The best order of 7 unequal line charges in a linear harmonic trap

7 classical particles move on the x axis: 3 of kind A (charge q = 1, trap energy 0.5x²), 3 of kind B (charge q = 4, trap energy 0.5x²) and 1 of kind C (charge q = 6, trap energy 0.5x²). A pair at distance r adds −qq′ ln r. Find the order in the ground state, and enclose its energy E₀.

Bounds, including the cost of other orders, are rounded outwards (lower ones down, upper ones up), and the closest rival's energy down and its slack up. Percentages come from the printed bounds.

Clusters first. Write each trap energy as kx²/2. The k total 7, so Lagrange's identity bounds the trap energy below by Σ_pairs kk′r²/14, and each pair can be minimized alone.
pair | number | energy | best r | minimum
AA | 3 | (1/14)r² − ln r | 2.646 | −0.4730
AB | 9 | (1/14)r² − 4 ln r | 5.292 | −4.6644
AC | 3 | (1/14)r² − 6 ln r | 6.481 | −8.2130
BB | 3 | (1/14)r² − 16 ln r | 10.583 | −29.7480
BC | 3 | (1/14)r² − 24 ln r | 12.961 | −49.4876
So E₀ ≥ −305.75. The sum of a triple's three such pair energies has the minimum (certified as below) AAA −1.072 (×1), AAB −9.455 (×9), AAC −16.552 (×3), BAB −39.077 (×9), BAC −62.298 (×9), BBB −83.699 (×1), BBC −123.178 (×3). Each pair lies in 5 triples, and dividing the total by 5 gives E₀ ≥ −300.29. The 35 clusters of 4, divided by 10, give −291.86. The 21 clusters of 5, divided by 10, give −283.53.

In a fixed order each pair energy is convex in x′ − x, so it lies above its tangent at trial positions, a constant force qq′/r. The particles then decouple. With G the net force on one from the others, minimizing kx²/2 − Gx gives E ≥ E_trial − Σ (kx − G)²/(2k) for that whole order. Take BBAAABC at −8.1, −3.8, −1.1, −0.2, 0.7, 3.3, 9.2. For each later particle, a row gives the distance, the pair energy and the force on that particle.
B₁ | 4.3, −23.3378, 3.7209 | 7, −7.7836, 0.5714 | 7.9, −8.2675, 0.5063 | 8.8, −8.699, 0.4545 | 11.4, −38.9378, 1.4035 | 17.3, −68.417, 1.3873
B₂ | 2.7, −3.973, 1.4815 | 3.6, −5.1237, 1.1111 | 4.5, −6.0163, 0.8889 | 7.1, −31.3615, 2.2535 | 13, −61.5588, 1.8462
A₃ | 0.9, 0.1054, 1.1111 | 1.8, −0.5878, 0.5556 | 4.4, −5.9264, 0.9091 | 10.3, −13.9929, 0.5825
A₄ | 0.9, 0.1054, 1.1111 | 3.5, −5.0111, 1.1429 | 9.4, −13.4443, 0.6383
A₅ | 2.6, −3.822, 1.5385 | 8.5, −12.8404, 0.7059
B₆ | 5.9, −42.5989, 4.0678
particle | G | kx | slack
B₁ | −8.0439 | −8.1 | 0.0016
B₂ | −3.8603 | −3.8 | 0.0018
A₃ | −1.1054 | −1.1 | 1.5×10⁻⁵
A₄ | −0.1638 | −0.2 | 0.00066
A₅ | 0.7657 | 0.7 | 0.0022
B₆ | 3.1797 | 3.3 | 0.0072
C₇ | 9.228 | 9.2 | 0.00039
The rows' pair energies sum to −155.4427 − 108.0333 − 20.4017 − 18.35 − 16.6624 − 42.5989, and the trap adds 88.6600. The minimum for BBAAABC is therefore in [−272.843, −272.829].

trial for BBAAABC | lower | upper | gap/(Σ_pairs qq′)
equal spacing 2.9 from −8.7, matched to the equilibrium | −331 | −247 | 47%
equilibrium rounded to 0.1 | −272.843 | −272.829 | 0.0079%
equilibrium rounded to 0.01 | −272.83286 | −272.83263 | 0.00013%
equilibrium rounded to 0.001 | −272.8327024 | −272.8327002 | 1.2×10⁻⁶%
Here Σ_pairs qq′ = 177. Measured from the final upper bound, the cluster bounds leave 19%, 16%, 11% and 6.0%.

The closest rival, BBAABAC, taken at −8.2, −4, −1.2, −0.3, 1.7, 3.1, 8.9, has the unbalanced forces −0.061, 0.069, −0.117, 0.052, −0.088, 0.167, −0.022, so it can't go below its energy less its slack, −267.774 − 0.031 = −267.805. Certifying all 70 orders (up to reflection) at their equilibria, in interval arithmetic, took 0.1 s. The table has the lowest 14 and the highest two.
rank | order | spacings | E, at least
1 | BBAAABC | 4.27, 2.71, 0.91, 0.91, 2.55, 5.94 | −272.8327009
2 | BBAABAC | 4.23, 2.76, 0.94, 1.99, 1.45, 5.74 | −267.79
3 | BABAABC | 4.15, 1.34, 2.11, 0.94, 2.61, 5.91 | −266.58
4 | BBBAAAC | 4.12, 3.56, 1.78, 0.85, 0.92, 5.84 | −265.95
5 | BBABAAC | 4.19, 2.80, 1.79, 1.54, 0.91, 5.83 | −265.70
6 | BAABABC | 4.25, 0.87, 1.42, 1.88, 2.67, 5.87 | −263.43
7 | BAAABBC | 4.29, 0.89, 0.82, 1.62, 3.54, 5.80 | −262.58
8 | BABABAC | 4.14, 1.31, 2.18, 2.08, 1.41, 5.75 | −261.15
9 | BBAAACB | 4.26, 2.76, 0.92, 0.92, 3.40, 4.64 | −260.46
10 | BABBAAC | 4.12, 1.27, 3.17, 1.50, 0.90, 5.85 | −258.64
11 | BAABBAC | 4.26, 0.86, 1.38, 3.17, 1.38, 5.75 | −257.57
12 | BABAACB | 4.17, 1.33, 2.15, 0.96, 3.47, 4.60 | −253.96
13 | ABBAABC | 0.93, 3.25, 2.13, 0.94, 2.64, 5.90 | −251.48
14 | BACAABB | 4.25, 1.66, 2.64, 0.96, 2.84, 4.22 | −250.80
69 | AABBCBA | 0.71, 0.94, 2.92, 4.00, 3.54, 0.83 | −197.92
70 | AABCBBA | 0.71, 0.93, 3.44, 3.90, 3.08, 0.85 | −196.55
The first equilibrium's energy is at most −272.8327008. So −272.8327009 ≤ E₀ ≤ −272.8327008, and the ground state is BBAAABC. Any inequivalent order costs at least 5.0 more, about 2.8% of Σ_pairs qq′.